Two qubits, and one mode with anisotropic coupling

With Pauli matrices X, Y, Z and an untruncated oscillator a, in units of a's quantum,
H = 0.5(Z₁ + Z₂) + a†a + [(0.4(X₁ + X₂) + 0.2i(Y₁ + Y₂))a† + h.c.].
Bound the ground energy E from below, by sums of squares and by constraints on the ground state's moments.

Bounds are rounded outwards (lower ones down, upper ones up). Gaps and percentages come from the printed numbers, unless stated otherwise.

H is real and commutes with Z₁Z₂(−1)^(a†a) and the relabelling (2 → 1, 1 → 2). A Ritz state with up to 8 quanta gives E ≤ −1.37922171, which is S ≈ 0.379 below the uncoupled level at −1.000. Dropping the square A†A with A = 0.4(X₁ + X₂) + 0.2i(Y₁ + Y₂) + a leaves −0.4 + 0.66(Z₁ + Z₂) − 0.32X₁X₂ − 0.08Y₁Y₂, so E ≥ −1.7417, a gap of 0.96 S.

Any other squares A†A may be dropped too, if what remains acts on the qubits alone. Letting A combine a, a† and qubit operators of the same symmetry gives −1.4006, closing 94% of that gap. Further terms in A, the best pair first, with the runners-up in brackets:
X₁X₂a and X₁X₂a†: −1.3876, 98% closed (in their place, the pair with Z₁Z₂a would reach about −1.3892 and that with Y₁Y₂a −1.3919).

Pruned and rounded, such a certificate is H = R + Σ Qᵢⱼvᵢ†vⱼ, with Q positive semidefinite and given by its lower triangle:
v = (X₁ + X₂, i(Y₁ + Y₂), X₁Z₂ + Z₁X₂, i(Y₁Z₂ + Z₁Y₂), a, a†),
Q = [0.253; −0.187, 0.193; 0.038, −0.051, 0.016; −0.027, 0.021, −0.004, 0.004; 0.221, 0.022, −0.046, −0.02, 0.834; 0.179, −0.178, 0.046, −0.02, 0, 0.166].
Expanding reproduces H's terms with oscillators, here up to adjoints and relabelling:
X₁a: 0.221 + 0.179 = 0.4
iY₁a: −0.022 − 0.178 = −0.2
a†a: 0.834 + 0.166 = 1
X₁Z₂a: −0.046 + 0.046 = 0
iY₁Z₂a: 0.02 − 0.02 = 0
What remains is R = −1.098 − 0.31(X₁X₂ + Y₁Y₂) − 0.312Z₁Z₂, whose lowest eigenvalue gives E ≥ −1.41. This short version closes 92% of the first gap.

Allowing every A that is linear in the oscillator is the same as minimizing ⟨H⟩ over moments of degree 2 with all ⟨A†A⟩ ≥ 0, and gives −1.37938. An eigenstate also has ⟨[H, O]⟩ = 0, which that optimum violates. Of the most violated cases, these four gain most, with shares from unrounded bounds:
[H, X₁a] = −0.4 + 0.2Z₁ − 0.4X₁X₂ − 0.2iX₁Y₂ − X₁a + iY₁a − 0.4(Z₁a² − Z₁a†a) has the mean 0.0016. Imposed alone, it closes 1.3% of what is left.
[H, iY₁Z₂a] = 0.2Z₂ − 0.2iY₁X₂ + 0.4(Y₁Y₂ − Z₁Z₂) + X₁Z₂a − iY₁Z₂a + 0.4i(Y₁X₂a² − Y₁X₂a†a) + 0.8(Y₁Y₂a² + Y₁Y₂a†a − Z₁Z₂a² − Z₁Z₂a†a) has the mean 0.0016. Imposed alone, it closes under 1% of what is left.
[H, iY₁a] = 0.2 − 0.4Z₁ − 0.4iY₁X₂ + 0.2Y₁Y₂ + X₁a − iY₁a − 0.8(Z₁a² + Z₁a†a) has the mean 9.0e-4. Imposed alone, it closes under 1% of what is left.
[H, X₁Z₂a] = −0.4Z₂ − 0.2(X₁X₂ − Z₁Z₂) − 0.4iX₁Y₂ − X₁Z₂a + iY₁Z₂a + 0.4(X₁X₂a² − X₁X₂a†a − Z₁Z₂a² + Z₁Z₂a†a) − 0.8i(X₁Y₂a² + X₁Y₂a†a) has the mean 9.1e-4. Imposed alone, it closes under 1% of what is left.
A ground state has ⟨O†[H, O]⟩ ≥ 0 as well, since O cannot lower its energy. One case limits the fourth moment:
O = a²: ⟨0.8(X₁a†²a + X₂a†²a) + 0.4i(Y₁a†²a + Y₂a†²a) + 2a†²a²⟩ ≤ 0.

In the table O runs over the products whose commutator fits the degree, and ⟨Oᵢ†[H, Oⱼ]⟩ is a positive matrix. A row keeps the bound from a subset of its constraints if that came out higher.
constraints | moments | lower bound | gap/S | time
degree 2: squares | 19 | −1.37938 | 4.2e-4 | 10 ms
and [H, O] | 19 | −1.379320 | 2.6e-4 | 10 ms
and O†[H, O] | 19 | −1.379320 | 2.6e-4 | 40 ms
degree 4: squares alone | 44 | −1.37938 | 4.2e-4 | 30 ms
and O†[H, O] for O = a² | 44 | −1.379239 | 4.6e-5 | 30 ms
and [H, O] | 44 | −1.3792290 | 1.9e-5 | 30 ms
and O†[H, O] | 44 | −1.37922174* | 7.9e-8 | 80 ms
*Proved, but the solver was too inaccurate to tell whether these constraints give more.
Squares of degree 4 alone gain nothing, as their quartic terms cannot cancel. The solver's residuals are bounded with the ground state's ‖aᵏψ‖ ≤ 1.2ᵏ, which follows from taking those powers for O. Maximizing ⟨H⟩ under the last row's constraints gives E ≤ −1.3792216 with no trial state.

With ⟨H⟩ held below the Ritz bound, the sixth row encloses these moments of the equal mixture of ground states:
moment | first row's optimum (uncertified) | proved
⟨Z₁⟩ | −0.803 | [−0.8035, −0.8034]
⟨X₁a⟩ | −0.374 | [−0.3728, −0.3727]
⟨iY₁a⟩ | 0.248 | [0.2477, 0.2478]
⟨a²⟩ | 0.200 | [0.1990, 0.1992]
⟨a†a⟩ | 0.220 | [0.2188, 0.2189]